Bounds on the magnetization curve of the spin-1/2 Heisenberg antiferromagnet on the ruby lattice with the short diagonals of its hexagons, J = (1, 1/3, 1/4)

Spins 1/2 sit on the infinite ruby lattice with the short diagonals of its hexagons. Its 2D cell has six sites (A1 to A6), and A2(1,0) is A2 shifted by (1,0) cells. Each cell's 18 bonds form three symmetry classes:
class 1, J₁ = 1: A1–A2(1,0), A1–A4(1,−1), A2–A4(0,−1), A3–A5(0,−1), A3–A6(1,−1), A5–A6(1,0) (making triangles)
class 2, J₂ = 1/3: A1–A3, A1–A5, A2–A3, A2–A6, A4–A5, A4–A6 (making hexagons)
class 3, J₃ = 1/4: A1–A2, A1–A4, A2–A4, A3–A5, A3–A6, A5–A6 (short diagonals, making triangles)
H = Σ J Sᵢ·Sⱼ − h Σ Sᶻᵢ counts each bond once, with ħ = 1. Bound the ground-state energy per site e at every h ≥ 0, and the field h* at which all spins become polarized.

Decimal bounds and ranges are rounded outwards (lower ends down, upper ends up). Gaps and the trial energy's size come from the rounded bounds.

Let c₁, c₂, c₃ be the mean of ⟨S·S⟩ over each class, and m that of ⟨Sᶻ⟩. Then e = c₁ + (1/3)c₂ + (1/4)c₃ − hm. A piece with total spin T has Tᶻ ≤ T, so any rising line under its levels, plotted against T, is an operator inequality in Tᶻ. Averaged over the piece's symmetry copies, it holds for these means in any state. S₁, S₂, … are a piece's spins as listed, and a sum of spins shares its letter with its quantum number.

The bond A1–A2(1,0) has levels −3/4, 1/4 at T = 0, 1, so c₁ ≥ max[−3/4, 2m − 3/4].
The bond A1–A3 likewise gives c₂ ≥ max[−3/4, 2m − 3/4].
The bond A1–A2 likewise gives c₃ ≥ max[−3/4, 2m − 3/4].
(a) On the triangle {A1, A2(1,0), A4(1,−1)}, T = S₁+S₂+S₃ gives S₁·S₂ + S₁·S₃ + S₂·S₃ = (1/2)T(T+1) − 9/8. Its lowest level for each T is −3/4, 3/4 at T = 1/2, 3/2, and Tᶻ averages to 3m. So
  3c₁ ≥ max[−3/4, (9/2)m − 3/2].
(b) On the square pyramid {A1, A2, A5, A3, A4}, K = S₂+S₃, L = S₄+S₅ and T = S₁+K+L give S₁·K + S₁·L + K·L = (1/2)T(T+1) − (1/2)L(L+1) − (1/2)K(K+1) − 3/8. Its lowest level for each T is −2, −1/2, 2 at T = 1/2, 3/2, 5/2, and Tᶻ averages to 5m. So
  4c₂ + 4c₃ ≥ max[−2, (15/2)m − 11/4, (25/2)m − 17/4].

Minimizing e under these, with c₁ ≤ 1/4, c₂ ≤ 1/4, c₃ ≤ 1/4 and |m| ≤ 1/2, gives a broken line:
h | optimal c₁, c₂, c₃ | optimal m | e ≥
0 to 1/6 | −1/4, −3/4, 1/4 | 0 | −7/16
1/6 to 61/96 | −1/4, −11/20, 1/20 | 1/10 | −101/240 − (1/10)h
61/96 to 205/96 | −1/4, −5/12, 1/24 | 1/6 | −109/288 − (1/6)h
205/96 to 235/96 | −1/20, −3/20, 1/40 | 3/10 | −3/32 − (3/10)h
above 235/96 | 1/4, 1/4, 1/4 | 1/2 | 19/48 − (1/2)h
As e is concave in h, and its slope is at least −1/2, only the corners need proof, each by a positive combination of the inequalities:
  h = 0: e = (1/12)c₂ + c₁ + (1/4)(c₂ + c₃) ≥ −1/16 − 1/4 − 1/8 = −7/16
  h = 1/6: e = (1/12)(c₂ − 2m) + c₁ + (1/4)(c₂ + c₃) ≥ −1/16 − 1/4 − 1/8 = −7/16
  h = 61/96: e = (1/12)(c₂ − 2m) + c₁ + (1/32)(8c₂ + 8c₃ − 15m) ≥ −1/16 − 1/4 − 11/64 = −31/64
  h = 205/96: e = (1/12)(c₂ − 2m) + (1/2)(2c₁ − 3m) + (1/32)(8c₂ + 8c₃ − 15m) ≥ −1/16 − 1/2 − 11/64 = −47/64
  h = 235/96: e = (1/12)(c₂ − 2m) + (1/2)(2c₁ − 3m) + (1/32)(8c₂ + 8c₃ − 25m) ≥ −1/16 − 1/2 − 17/64 = −53/64

Trial states give upper bounds. In the cone state the spins have azimuth 0° at A1, 120° at A2, 240° at A3, 240° at A4, 120° at A5, 0° at A6 in every cell, and one polar angle θ. So e ≤ −(19/96) sin²θ + (19/48) cos²θ − (1/2)h cos θ, which is least at cos θ = (8/19)h, up to 1.
State 1 has each class-1 triangle at its lowest level with T = Tᶻ = 1/2, shared equally by its sites: c₁ = −1/4, c₂ = 1/36, c₃ = 1/36 and m = 1/6, so e ≤ −101/432 − (1/6)h.
State 2 has all spins up: c₁ = 1/4, c₂ = 1/4, c₃ = 1/4 and m = 1/2, so e ≤ 19/48 − (1/2)h.

The pieces are added one at a time below. Gaps are relative to 0.233, the size of the trial energy at h = 0. The last column is what the inequalities allow once e is at most the trial energy, before that is rounded.
h | e ≥ from bonds | with (a) | with (b) | e ≤ | gap | m over its saturated value
0 | −1.188 | −0.688 | −0.438 | −0.233 (state 1) | 88% | ≤ 0.47
0.5 | −1.188 | −0.688 | −0.471 | −0.317 (state 1) | 66% | ≤ 0.52
1 | −1.188 | −0.688 | −0.546 | −0.400 (state 1) | 63% | ≤ 0.59
1.5 | −1.188 | −0.744 | −0.629 | −0.483 (state 1) | 63% | 0.06 to 0.73
2 | −1.188 | −0.827 | −0.712 | −0.618 (cone) | 40% | 0.19 to 0.94

Above h = 235/96 the lower bound equals the polarized state's energy, so h* ≤ 235/96. The cone is lower than that state up to h = 19/8. So 2.375 ≤ h* ≤ 2.448.